Ground-state phase diagram of the hard-core lattice gas on the Shastry–Sutherland lattice

The infinite Shastry–Sutherland lattice has sites (1,−2), (−2,−1), (2,1), (−1,2), repeated with periods (6,0) and (0,6), with metric R² = x² + y². Each site has an occupation n = 0 or 1, and H = Σ V nᵢnⱼ − Σ μ nᵢ, counting each pair once, with couplings labelled by symmetry class. No two particles may form a pair of class 1.

class | R² | example | pairs per site
1 | 8 | (4,−1) to (2,1) | 1/2
2 | 10 | (2,1) to (−1,2) | 2
5 | 34 | (1,−2) to (−4,1) | 2

Bound the ground-state energy per site, E₀, for all real V₂, V₅ and μ.

With spatial averages θ = ⟨n⟩ and P = ⟨nᵢnⱼ⟩, the energy per site is E = −μθ + 2V₂P₂ + 2V₅P₅. An inequality that holds in every state of a small cluster can be averaged over all the cluster's symmetry images. That makes it a linear constraint on these moments in any configuration, periodic or not. Below, a, b, c, … are the values on a cluster's sites, in order, and brackets give the classes of their pairs.

On the triangle a (2,1), b (−1,2), c (1,4) [bc excluded; ab, ac in class 2], the integer N = b+c−a has ⟨N⟩ = θ and ⟨N²⟩ = 3θ − 4P₂, so N(N−1) ≥ 0 gives L₁ = θ − 2P₂ ≥ 0.
On the triangle a (4,−1), b (−1,2), c (1,4) [bc excluded; ab, ac in 5], (b+c−a)(b+c−a−1) ≥ 0 gives L₂ = θ − 2P₅ ≥ 0.
On a (4,−1), b (2,1), c (−1,2), d (1,4) [ab, cd excluded; bc, bd in 2; ac, ad in 5], N = a+b+c+d has ⟨N⟩ = 4θ and ⟨N²⟩ = 4θ + 4P₂ + 4P₅, so (N−1)(N−2) ≥ 0 gives L₃ = 1 − 4θ + 2P₂ + 2P₅ ≥ 0.

These, with the obvious P₂ ≥ 0 and P₅ ≥ 0, enclose a polytope with 5 vertices. As E is linear, its least value at a vertex bounds E₀ from below.

vertex | k with Lₖ = 0 | θ | P₂ | P₅ | E
I | 1, 2, 3 | 1/2 | 1/4 | 1/4 | (V₂ + V₅ − μ)/2
II | 3 | 1/4 | 0 | 0 | −μ/4
III | 1, 2 | 0 | 0 | 0 | 0
IV | 1, 3 | 1/3 | 1/6 | 0 | (V₂ − μ)/3
V | 2, 3 | 1/3 | 0 | 1/6 | (V₅ − μ)/3

Periodic structures realize these:
I: particles only where y ≡ 1 mod 3 (4-site cell).
II: particles only where x + y ≡ 1 mod 3 (4-site cell).
III: the empty lattice.
IV: particles only where y ≡ 1, 2 mod 9 (12-site cell).
V: particles only where y ≡ 1, 5 mod 9 (12-site cell).

As all 5 are realized, the bound is always exact. A realized vertex is a ground state wherever no adjacent vertex (in brackets) is lower:
I: μ ≥ V₂ + V₅ (III), μ ≥ V₂ + 3V₅ (IV), μ ≥ 3V₂ + V₅ (V).
II: μ ≥ 0 (III), 4V₂ ≥ μ (IV), 4V₅ ≥ μ (V).
III: V₂ + V₅ ≥ μ (I), μ ≤ 0 (II), V₂ ≥ μ (IV), V₅ ≥ μ (V).
IV: V₂ + 3V₅ ≥ μ (I), μ ≥ 4V₂ (II), μ ≥ V₂ (III).
V: 3V₂ + V₅ ≥ μ (I), μ ≥ 4V₅ (II), μ ≥ V₅ (III).

The last table starts from the box in which each moment has its own range, and admits the Lₖ by cluster size. It counts the region's vertices and those that a structure realizes. The searches whose results were kept took under 0.01 s, with candidate clusters and inequalities already listed.

inequalities | vertices | realized | relative volume
none | 8 | 1 | 288
up to 3 sites | 5 | 1 | 24.0
up to 4 sites | 5 | 5 | 1.00